Lehmann's bounds on two ¹A₁ levels of HeH₃³⁺ (T shape, R = 1.5 bohr)

Two electrons move in the continuum around fixed nuclei: H(2), H(3) and He are each a distance R from H(1), with H(2) and H(3) opposite and He at right angles to them, where R = 1.5. In atomic units Ĥ = h₁ + h₂ + 1/r₁₂, with h = −∇²/2 − 1/r_H(1) − 1/r_H(2) − 1/r_H(3) − 2/r_He. Energies omit the nuclear repulsion, 2·1/1.5 + 2/1.5 + 2·2/2.121 + 1/3 ≈ 4.886. The point group is C2v, with H(1) at (0, 0, −0.60), H(2) at (0, 1.50, −0.60), H(3) at (0, −1.50, −0.60) and He at (0, 0, 0.90). In the sector ¹A₁ (totally symmetric), the levels are E₀ ≤ E₁ ≤ …, with each multiplet counted once. Enclose the lowest few together.

Energy bounds are rounded outwards (lower ones and ρ down, upper ones up), and certified gaps are rounded up. The height above E₀ and its percentage come from the printed bounds.

The states of h below −0.59 are counted by the eigenvalues above 1 of its Birman–Schwinger kernel. Expanding that in 2024 Sturmians, with a bound on the rest, shows that eigenvalue number 30 is at most 0.977, so there are only 29: 12×a₁ + 7×b₂ + 7×b₁ + 3×a₂. Gaussian orbitals |i⟩ approximate those, and 4×a₁ + 2×b₂ + a₂ + 2×b₁ more allow for correlation. Bounds on their residuals prove h ≥ Σ eᵢ|i⟩⟨i| − 0.59(1 − P), where P projects on all 38. These are the main ones used below, with their radius about the centre of charge, their mean inverse distance from each kind of centre (which shows where they sit) and their e:

orbital | √⟨r²⟩ | ⟨1/r_H(1)⟩ | ⟨1/r_H(2)⟩ | ⟨1/r_He⟩ | e
1a₁ | 1.11 | 0.83 | 0.52 | 1.83 | −3.726
2a₁ | 1.41 | 1.14 | 0.68 | 0.93 | −2.665
3a₁ | 2.3 | 0.69 | 0.61 | 0.54 | −1.695
4a₁ | 2.4 | 0.56 | 0.48 | 0.49 | −1.400
5a₁ | 2.7 | 0.48 | 0.44 | 0.60 | −1.318
6a₁ | 3.0 | 0.46 | 0.36 | 0.44 | −1.177

Without repulsion a configuration has its bare energy, the sum of its e. A state with an electron outside P is only known to lie above −3.726 − 0.59 = −4.316, a ceiling on every bound from these orbitals. Bazley's projection restores part of the repulsion: by Cauchy–Schwarz, 1/r₁₂ is at least the operator that is (Q r₁₂ Q)⁻¹ on a set Q of configurations and 0 elsewhere, so that replacement lowers every level.

Alone in Q, a configuration is lifted by 1/⟨r₁₂⟩, which is less than its true ⟨1/r₁₂⟩, while the others stay at their bare energies. The lowest few are:

sector | configuration | bare | ⟨r₁₂⟩ | bare + 1/⟨r₁₂⟩ | ⟨1/r₁₂⟩
¹A₁ | (1a₁)² | −3.726 − 3.726 = −7.452 | 1.178 | −6.60 | 1.16
¹A₁ | 1a₁ 2a₁ | −3.726 − 2.665 = −6.391 | 1.538 | −5.74 | 0.928
¹A₁ | 1a₁ 3a₁ | −3.726 − 1.695 = −5.421 | 2.282 | −4.98 | 0.580
¹A₁ | (2a₁)² | −2.665 − 2.665 = −5.330 | 1.772 | −4.77 | 0.764
¹A₁ | 1a₁ 4a₁ | −3.726 − 1.400 = −5.126 | 2.567 | −4.74 | 0.514
¹A₁ | 1a₁ 5a₁ | −3.726 − 1.318 = −5.044 | 2.637 | −4.66 | 0.530
¹A₁ | 1a₁ 6a₁ | −3.726 − 1.177 = −4.903 | 2.881 | −4.56 | 0.438

That projection supplies a ρ ≤ Eₙ. Take the lowest n Ritz functions ψ of K correlated Gaussians, with upper bounds λ and residuals r = (Ĥ − λ)ψ. If their matrix of (Ĥ − x)(Ĥ − ρ) has k negative eigenvalues, then at least k levels lie between x and ρ, so Eₙ₋ₖ > x. That is Lehmann's bound. Even with half its kinetic energy, h is certified to stay above −6.2. So with T the electrons' kinetic energy and any s > 0, Ĥ + c ≥ (T + s)/2 for c = 12.4 + s/2. Dividing the product by Ĥ + c gives a weighted bound, in which (ρ + c)μ takes the place of ‖r‖² when x is near λ, for a certified μ ≥ 2⟨r|(T + s)⁻¹|r⟩. For comparison, "one by one" estimates the gap from applying that to single functions from the top down, each taking as its ρ the better of the result for the level above and Bazley's bound on it.

¹A₁ has 16·17/2 (a₁⊗a₁) + 9·10/2 (b₂⊗b₂) + 9·10/2 (b₁⊗b₁) + 4·5/2 (a₂⊗a₂) = 236 configurations. With Q made from the lowest orbitals:

orbitals | size of Q | E₀ ≥ | E₁ ≥ | E₂ ≥
1 | 1 | −6.604 | −6.391 | −5.421
2 | 3 | −6.583 | −5.677 | −5.421
3 | 4 | −6.580 | −5.673 | −5.421
4 | 5 | −6.577 | −5.673 | −5.421
6 | 10 | −6.563 | −5.667 | −5.126
9 | 21 | −6.553 | −5.640 | −4.955
13 | 34 | −6.550 | −5.636 | −4.953
29 | 140 | −6.542 | −5.626 | −4.940
33 | 190 | −6.517 | −5.598 | −4.924
38 | 236 | −6.501 | −5.579 | −4.920

Take n = 2, ρ = −4.92, s = 2 and c = 13.4. In brackets is each Ritz value's gap to its weighted lower bound, with both rounded outwards:

K | λ₀ | λ₁ | seconds
8 | −6.389 (0.532) | −5.438 (1.399) | 0.5
16 | −6.417 (0.165) | −5.477 (0.588) | 1.4
32 | −6.428 (0.037) | −5.493 (0.149) | 3.3
64 | −6.4303 (0.0065) | −5.497 (0.026) | 9.4
128 | −6.43074 (0.00084) | −5.4983 (0.0037) | 32
256 | −6.43079 (0.00012) | −5.49845 (0.00047) | 120

At K = 256, the certified gaps compare with the estimates from the matrix's diagonal alone:

level | ‖r‖²/(ρ − λ) | unweighted gap | μ(ρ + c)/(ρ − λ) | weighted gap | one by one
E₀ | 0.130/1.51079 ≈ 0.086 | 0.088 | 1.93×10⁻⁵·8.48/1.51079 ≈ 0.00011 | 0.00012 | 0.00016
E₁ | 0.139/0.57845 ≈ 0.24 | 0.24 | 3.08×10⁻⁵·8.48/0.57845 ≈ 0.00045 | 0.00047 | 0.00045

level | leading configurations (uncertified) | best enclosure | height above E₀
E₀ | (1a₁)² 90%, 1a₁ 2a₁ 7% | [−6.43091, −6.43079] | —
E₁ | 1a₁ 2a₁ 85%, (1a₁)² 6% | [−5.49892, −5.49845] | [0.93187, 0.93246] (±0.032%)